Certified bond orders and charges of a sawtooth ring of 3 triangles in the attractive Hubbard model

The six sites have one orbital each, and the nine bonds are 1–2–3, 1–3, 1–4, 1–5, 2–4, 2–6, 3–5 and 3–6. The Hamiltonian is H = −t Σ hᵢⱼ + U Σ nᵢ↑nᵢ↓, where hᵢⱼ = Σσ (c†ᵢσ cⱼσ + h.c.) hops along a bond. Here t = −1 and U = −2, so energies are in units of |t|.

Consider the lowest state of this finite lattice model with six electrons and total spin S = Sᶻ = 0, or the equal mixture if there are several. We bound its expectation values of nine local operators X, such as h₁₂, n₁, n₄↑n₄↓ and S₁·S₄. A bond's order is ⟨hᵢⱼ⟩/2.

Bounds are rounded outwards (lower ones down, upper ones up). Ratios and percentages come from the printed numbers.

The one-electron levels are −1.618 (twice), −1.236, 0.618 (twice) and 3.236, so six free electrons close a shell below a gap of 1.854. A Lanczos vector of spin 0 over 400 determinants shows that the lowest singlet has ⟨H⟩ ≤ −12.3973, against −12.0906 for the best determinant found, a correlation energy of 0.3067. So that singlet's ⟨X⟩ lies between the least and greatest values over all moments that obey its ceiling on ⟨H⟩, make ⟨A†B⟩ a positive semidefinite matrix, and have ⟨A†Z⟩ = 0 for Z = Σnᵢ − 6 and the total Sᶻ and S⁺. They are also invariant under spin rotations and the six permutations of the sites that preserve H. A and B run over 1, cᵢσ, nᵢ, nᵢ↑nᵢ↓, cᵢ↑cᵢ↓ and the spins Sᵢ and the families below, together with adjoints, spin-rotated images and i ↔ j.

level | added | moments | ⟨H⟩ ≥ | room under the ceiling | room/correlation energy | seconds for all X
1 | nᵢ↓cᵢ↑ on the 6 sites | 40 | −12.5978 | 0.2005 | 65% | 0.5
2 | c†ⱼ↓cᵢ↑cᵢ↓ on the 9 bonds; nᵢcⱼ↑ on the 9 bonds | 148 | −12.4499 | 0.0526 | 17% | 1.9
3 | c†ᵢσ cⱼσ′ and cᵢσ cⱼσ′ on the 9 bonds; c†ₖ↓cᵢ↑cᵢ↓ on the 6 pairs i, k two bonds apart; nᵢcₖ↑ on the 6 pairs i, k two bonds apart; Sᶻᵢcⱼ↑ + S⁻ᵢcⱼ↓ on the 9 bonds | 330 | −12.4052 | 0.0079 | 2.6% | 6.5
4 | stationarity conditions, ⟨[H, A†B]⟩ = 0, true of any eigenstate, for A and B of the form cᵢ↑ or nᵢ↓cᵢ↑ | 330 | −12.4051 | 0.0078 | 2.5% | 6.3

Each end of each interval on ⟨X⟩ has its own verified certificate.

X | free electrons | level 1 | level 2 | level 3 | level 4 | symmetry-averaged trial state
h₁₂ | −0.596 | [−0.88, −0.35] | [−0.76, −0.48] | [−0.6723, −0.5706] | [−0.6327, −0.6094] | −0.6212
h₁₄ | −1.193 | [−1.23, −0.89] | [−1.186, −1.017] | [−1.1430, −1.0788] | [−1.1207, −1.1030] | −1.1146
h₁₂ − h₁₄ | 0.597 | [0.04, 0.85] | [0.27, 0.69] | [0.4104, 0.5685] | [0.4715, 0.5101] | 0.4934
n₁ | 1.149 | [0.95, 1.43] | [1.10, 1.36] | [1.1975, 1.2929] | [1.2367, 1.2544] | 1.2486
n₄ | 0.851 | [0.57, 1.05] | [0.64, 0.90] | [0.7071, 0.8025] | [0.7456, 0.7633] | 0.7514
n₁↑n₁↓ | 0.330 | [0.30, 0.57] | [0.358, 0.502] | [0.4075, 0.4639] | [0.4314, 0.4388] | 0.4353
n₄↑n₄↓ | 0.181 | [0.13, 0.39] | [0.161, 0.291] | [0.1849, 0.2337] | [0.2022, 0.2154] | 0.2057
S₁·S₂ | −0.033 | [−0.17, 0.31] | [−0.16, 0.29] | [−0.0459, −0.0303] | [−0.0419, −0.0343] | −0.0383
S₁·S₄ | −0.133 | [−0.31, 0.16] | [−0.30, 0.15] | [−0.1007, −0.0852] | [−0.0956, −0.0902] | −0.0938

Level 1 proves that ⟨h₁₂⟩ > ⟨h₁₄⟩. Level 3 proves that the interaction raises ⟨n₄↑n₄↓⟩ and that the interaction raises ⟨S₁·S₄⟩. Subtracting level 4's intervals of h₁₂ and h₁₄ would give [0.4703, 0.5113], 1.06 times as wide as bounding the difference itself. Stationarity narrows the intervals by 51% for S₁·S₂ up to 87% for n₁↑n₁↓.

A worse trial state raises the ceiling. At level 3 the interval for h₁₄ then grows like this:

ceiling raised by | room | interval | width/√room
0 | 0.0079 | [−1.1430, −1.0788] | 0.72
0.008 | 0.0159 | [−1.1554, −1.0642] | 0.72
0.02 | 0.0279 | [−1.1686, −1.0476] | 0.72
0.1 | 0.1079 | [−1.2157, −0.9775] | 0.73

From the first row to the third, the width goes as the room to the power 0.50, near the ½ expected if the least energy at fixed ⟨X⟩ is quadratic in ⟨X⟩.